Free energy of the Ising antiferromagnet on the quartz net with two types of bond

The infinite quartz net has sites A, B and C in each cell (x,y,z). With a bare letter meaning cell 0, the bonds of type 1 are the translates of A–B, A–B(−1,0,0), A–C(−1,0,−1) and A–C(0,−1,−1); those of type 2 are the translates of B–C and B–C(0,−1,0). Each site has a spin + or −, and δᵢⱼ is 1 for equal spins and 0 otherwise. The Boltzmann weight has a factor (2/3)^δᵢⱼ for each bond of type 1 and (1/3)^δᵢⱼ for each bond of type 2. Up to a shift of the energy's zero, that is H = −ΣJσᵢσⱼ with βJ₁ = −0.203 and βJ₂ = −0.549. Z sums these weights on a box of N sites with free boundaries. Bound p = lim (ln Z)/N, which is −βf per site.

Bounds are rounded outwards (lower ones down, upper ones up). Gaps and percentages come from the printed numbers.

Label sublattices by z mod 2, and give the states +, − independent probabilities (7/9, 2/9) on A₀; (2/9, 7/9) on A₁; (1/10, 9/10) on B₀ and C₁; (9/10, 1/10) on B₁ and C₀. By Gibbs–Bogoliubov, p is at least any state's entropy plus its mean log weight, here 0.3933 + (10/27) ln(2/3) + (3/25) ln(1/3), so p ≥ 0.1112.

Order the sites by z, then y, then x, then letter, and write the weight as a product of one factor W per site, which depends on that site and on a few earlier ones, its shield. Summing over the last site turns its W into a number R(shield), and so on backwards, so each site multiplies Z by between min R and max R. Moving a positive factor from some sites in one W to their translates in another leaves p unchanged, and can make R more even. Each site is numbered 0, and its shield 1, 2, … is the first k of its list, but always includes those before the semicolon, with which it interacts.
A: B(−1,0,0), C(−1,0,−1), C(0,−1,−1); C(0,−1,0), C(0,0,−1), C(1,−1,−1), C(1,−1,0), C(1,0,−1), C(0,1,−1), C(−1,1,−1), C(−1,0,0), C(2,−1,−1)
B: A, C(0,−1,0); C(0,0,−1), C(1,−1,−1), C(1,−1,0), C(1,0,−1), C(0,1,−1), C(−1,1,−1), C(−1,0,0), C(2,−1,−1), C(2,−1,0), C(1,1,−1)
C: B; C(1,−1,0), C(0,1,−1), C(−1,1,−1), C(0,0,−1), C(1,0,−1), C(−1,0,0), C(−1,2,−1), C(1,1,−1), C(0,2,−1), C(0,−1,0), C(2,−1,0)
Shield states are listed up to reversing all spins.

With nothing moved, only the sites that interact with site 0 matter.
A: W = (2/3)^(δ₀₁ + δ₀₂ + δ₀₃), so R(+++) = 8/27 + 1 = 35/27, R(++−) = R(+−+) = R(+−−) = 4/9 + 2/3 = 10/9.
B: W = (2/3)^δ₀₁ · (1/3)^δ₀₂, so R(++) = 2/9 + 1 = 11/9, R(+−) = 2/3 + 1/3 = 1.
C: W = (1/3)^δ₀₁, and R = 1/3 + 1 = 4/3 always.
Hence 10/9 × 1 × 4/3 ≤ e^(3p) ≤ 35/27 × 11/9 × 4/3, and 0.131 ≤ p ≤ 0.250.

At k = 4, move factors from 1,2 of A to 0,3 of B; 1,3 of A to 0,4 of B; 2,3 of A to 0,2 of C; 1,2 of B to 0,4 of A and 2,3 of B to 0,3 of C.
A: W = (2/3)^(δ₀₁ + δ₀₂ + δ₀₃) · (15/16)^(δ₁₂ + δ₁₃ + δ₂₃) · (11/9)^δ₀₄, so R(++++) = 0.298 + 0.824 = 1.122, R(+++−) = 0.244 + 1.007 = 1.251, R(++−+) = R(+−++) = R(+−−−) = 0.509 + 0.625 = 1.134, R(++−−) = R(+−+−) = R(+−−+) = 0.417 + 0.764 = 1.181.
B: W = (2/3)^δ₀₁ · (1/3)^δ₀₂ · (16/15)^(δ₀₃ + δ₀₄) · (9/11)^δ₁₂ · (24/23)^δ₂₃, so R(++++) = 0.216 + 0.854 = 1.070, R(+++−) = R(+−−+) = 0.202 + 0.911 = 1.113, R(++−+) = R(+−+−) = 0.194 + 0.873 = 1.067, R(++−−) = 0.182 + 0.931 = 1.113, R(+−++) = 0.759 + 0.333 = 1.092, R(+−−−) = 0.6957 + 0.3957 ≈ 1.091.
C: W = (1/3)^δ₀₁ · (16/15)^δ₀₂ · (23/24)^δ₀₃, so R(++++) = R(+++−) = 46/135 + 1 = 181/135, R(++−+) = R(++−−) = 16/45 + 23/24 = 473/360, R(+−++) = R(+−+−) = 23/72 + 16/15 = 499/360, R(+−−+) = R(+−−−) = 1/3 + 46/45 = 61/45.
Hence, rounding outwards, 1.122 × 1.066 × 473/360 ≤ e^(3p) ≤ 1.252 × 1.114 × 499/360, and 0.150 ≤ p ≤ 0.220.

Next, arbitrary moved factors are optimized for each side separately, the lower one by a local search. The upper bound is then the Markov entropy decomposition, which replaces the entropy per site by that of a site given its shield. Gaps are relative to Δ = p − 0.0566, the gain over uniformly random states, which is 0.124 at the midpoint of the best bounds.
k | shield states | p ≥ | p ≤ | gap/Δ | time
1 | 7 | 0.131 | 0.250 | 96% | 0.07 s
2 | 8 | 0.131 | 0.238 | 86% | 0.08 s
3 | 12 | 0.131 | 0.233 | 82% | 0.08 s
4 | 24 | 0.162 | 0.211 | 40% | 0.1 s
6 | 96 | 0.172 | 0.197 | 20% | 0.1 s
8 | 384 | 0.175 | 0.190 | 12% | 0.2 s
10 | 1,536 | 0.1774 | 0.1849 | 6.0% | 1 s
12 | 6,144 | 0.1781 | 0.1838 | 4.6% | 18 s

Adding C(0,−1,0) for A, C(1,−1,−1) for B and C(−1,1,−1) for C at k = 4 divides the gap by 2.1, while adding C(0,0,−1) for B and C(0,1,−1) for C at k = 3 removes 4.7% of it. The Bethe approximation, 0.1797, is not excluded by the bounds. At k = 8, the upper bound is 0.250 with nothing moved, no better with one-site factors and 0.190 with pairs, as with all factors.

The local distribution that attains the k = 12 upper bound has, uncertified, ⟨δᵢⱼ⟩ = 0.374 on type 1 and ⟨δᵢⱼ⟩ = 0.237 on type 2, against 0.278 and 0.180 in the product state. With the weight (1/3)^(δᵢⱼ) changed to w^(δᵢⱼ), w = 4/15 gives p ≤ 0.1520 and w = 5/12 gives p ≤ 0.2225. As p is convex in ln w, with slope (2/3)⟨δᵢⱼ⟩ on type 2, chords to p ≥ 0.1781 prove 0.17 ≤ ⟨δᵢⱼ⟩ ≤ 0.30, averaged over bonds of type 2.